The bottom of a frustrated band on an infinite decorated chain of four sites per cell

The operator cᵢ† puts a particle on site i. H is the sum of h over all shifts of the site numbers by multiples of 4. Enclose the lowest one-particle energy E₀ for
  (a) h = (−c₁†c₄ + c₁†c₅ + c₂†c₃ + c₂†c₄ + c₄†c₆ + h.c.) − c₁†c₁
  (b) h = (2c₁†c₄ + c₁†c₅ + c₂†c₃ + c₂†c₄ + 2c₄†c₆ + h.c.) + c₁†c₁ + c₂†c₂ − c₃†c₃ + c₄†c₄
  (c) h = (2c₁†c₄ − c₁†c₅ + 2c₂†c₃ − c₂†c₄ + c₄†c₆ + h.c.) − c₁†c₁ − c₂†c₂ + c₃†c₃ + c₄†c₄
  (d) h = (2c₁†c₄ + c₁†c₅ + 2c₂†c₃ + 2c₂†c₄ + c₄†c₆ + h.c.) + 2c₃†c₃ + 2c₄†c₄

Bounds are rounded outwards (lower ones down, upper ones up). Percentages come from the rounded numbers as printed.

(a) For amplitudes that gain a phase z = exp(ik) per cell, H becomes
  [−1 + z + z⁻¹, 0, 0, −1]
  [0, 0, 1, 1 + z⁻¹]
  [0, 1, 0, 0]
  [−1, 1 + z, 0, 0]
Making every hopping negative can only lower E₀, as replacing ψ by |ψ| shows. The least ratio Hψ/ψ of any positive ψ is then a lower bound (Barta). With all hoppings negative and z = 1, (6, 2, 1, 3) goes to (−21, −7, −2, −10), so E₀ ≥ −7/2 = −3.5.

With the true signs, and x = cos k in [−1, 1], the leading minors of H + 3.4 are
  2x + 2.4 ≥ 0.4, least at x = −1
  6.8x + 8.16 ≥ 1.36, least at x = −1
  21.12x + 25.344 ≥ 4.224, least at x = −1
  −13.6x² + 41.888x + 59.2896 ≥ 3.8016, least at x = −1
The last is never negative and the others are positive, so by Sylvester's criterion E₀ ≥ −3.4. But det(H + 3.3) = −13.2x² + 36.894x + 49.9951 is −0.0989 at x = −1, so a level lies below −3.3.

Hence −3.4 ≤ E₀ ≤ −3.3, a gap of 3.3% of the upper bound's depth below the spectrum's mean (at −1/4). Numerically (uncertified) E₀ ≈ −3.3028, so the lower bound has 97% of the slack.

(b) Now H(z) is
  [1 + z + z⁻¹, 0, 0, 2]
  [0, 1, 1, 1 + 2z⁻¹]
  [0, 1, −1, 0]
  [2, 1 + 2z, 0, 1]
With all hoppings negative and z = 1, (6, 6, 3, 7) goes to (−20, −18, −9, −23), so E₀ ≥ −10/3 ≥ −3.34.

With the true signs, the leading minors of H + 2.7 are
  2x + 3.7 ≥ 1.7, least at x = −1
  7.4x + 13.69 ≥ 6.29, least at x = −1
  10.58x + 19.573 ≥ 8.993, least at x = −1
  −13.6x² − 3.014x + 19.8101 ≥ 3.1961, least at x = 1
So E₀ ≥ −2.7. But det(H + 2.6) = −12.8x² − 4.768x + 13.8496 is −3.7184 at x = 1, so a level lies below −2.6.

Hence −2.7 ≤ E₀ ≤ −2.6, a gap of 3.2% of the upper bound's depth below the spectrum's mean (at 1/2). Numerically E₀ ≈ −2.6560, so the upper bound has 56% of the slack.

(c) Now H(z) is
  [−1 − z − z⁻¹, 0, 0, 2]
  [0, −1, 2, −1 + z⁻¹]
  [0, 2, 1, 0]
  [2, −1 + z, 0, 1]
With all hoppings negative and z = 1, (8, 5, 2, 5) goes to (−34, −19, −8, −21), so E₀ ≥ −17/4 = −4.25.

With the true signs, the leading minors of H + 3.9 are
  −2x + 2.9 ≥ 0.9, least at x = 1
  −5.8x + 8.41 ≥ 2.61, least at x = 1
  −20.42x + 29.609 ≥ 9.189, least at x = 1
  −19.6x² − 52.038x + 75.8241 ≥ 4.1861, least at x = 1
So E₀ ≥ −3.9. But det(H + 3.8) = −19.2x² − 44.544x + 62.2336 is −1.5104 at x = 1, so a level lies below −3.8.

Hence −3.9 ≤ E₀ ≤ −3.8, a gap of 2.6% of the upper bound's depth below the spectrum's mean (at 0). Numerically E₀ ≈ −3.8284, so the lower bound has 72% of the slack.

(d) Now H(z) is
  [z + z⁻¹, 0, 0, 2]
  [0, 0, 2, 2 + z⁻¹]
  [0, 2, 2, 0]
  [2, 2 + z, 0, 2]
With all hoppings negative and z = 1, (8, 8, 3, 7) goes to (−30, −27, −10, −26), so E₀ ≥ −15/4 = −3.75.

With the true signs, the leading minors of H + 3 are
  2x + 3 ≥ 1, least at x = −1
  6x + 9 ≥ 3, least at x = −1
  22x + 33 ≥ 11, least at x = −1
  −40x² + 46 ≥ 6, least at x = −1
So E₀ ≥ −3. But det(H + 2.9) = −39.2x² − 5.782x + 33.1941 is −11.7879 at x = 1, so a level lies below −2.9.

Hence −3 ≤ E₀ ≤ −2.9, a gap of 2.6% of the upper bound's depth below the spectrum's mean (at 1). Numerically E₀ ≈ −2.9675, so the upper bound has 68% of the slack.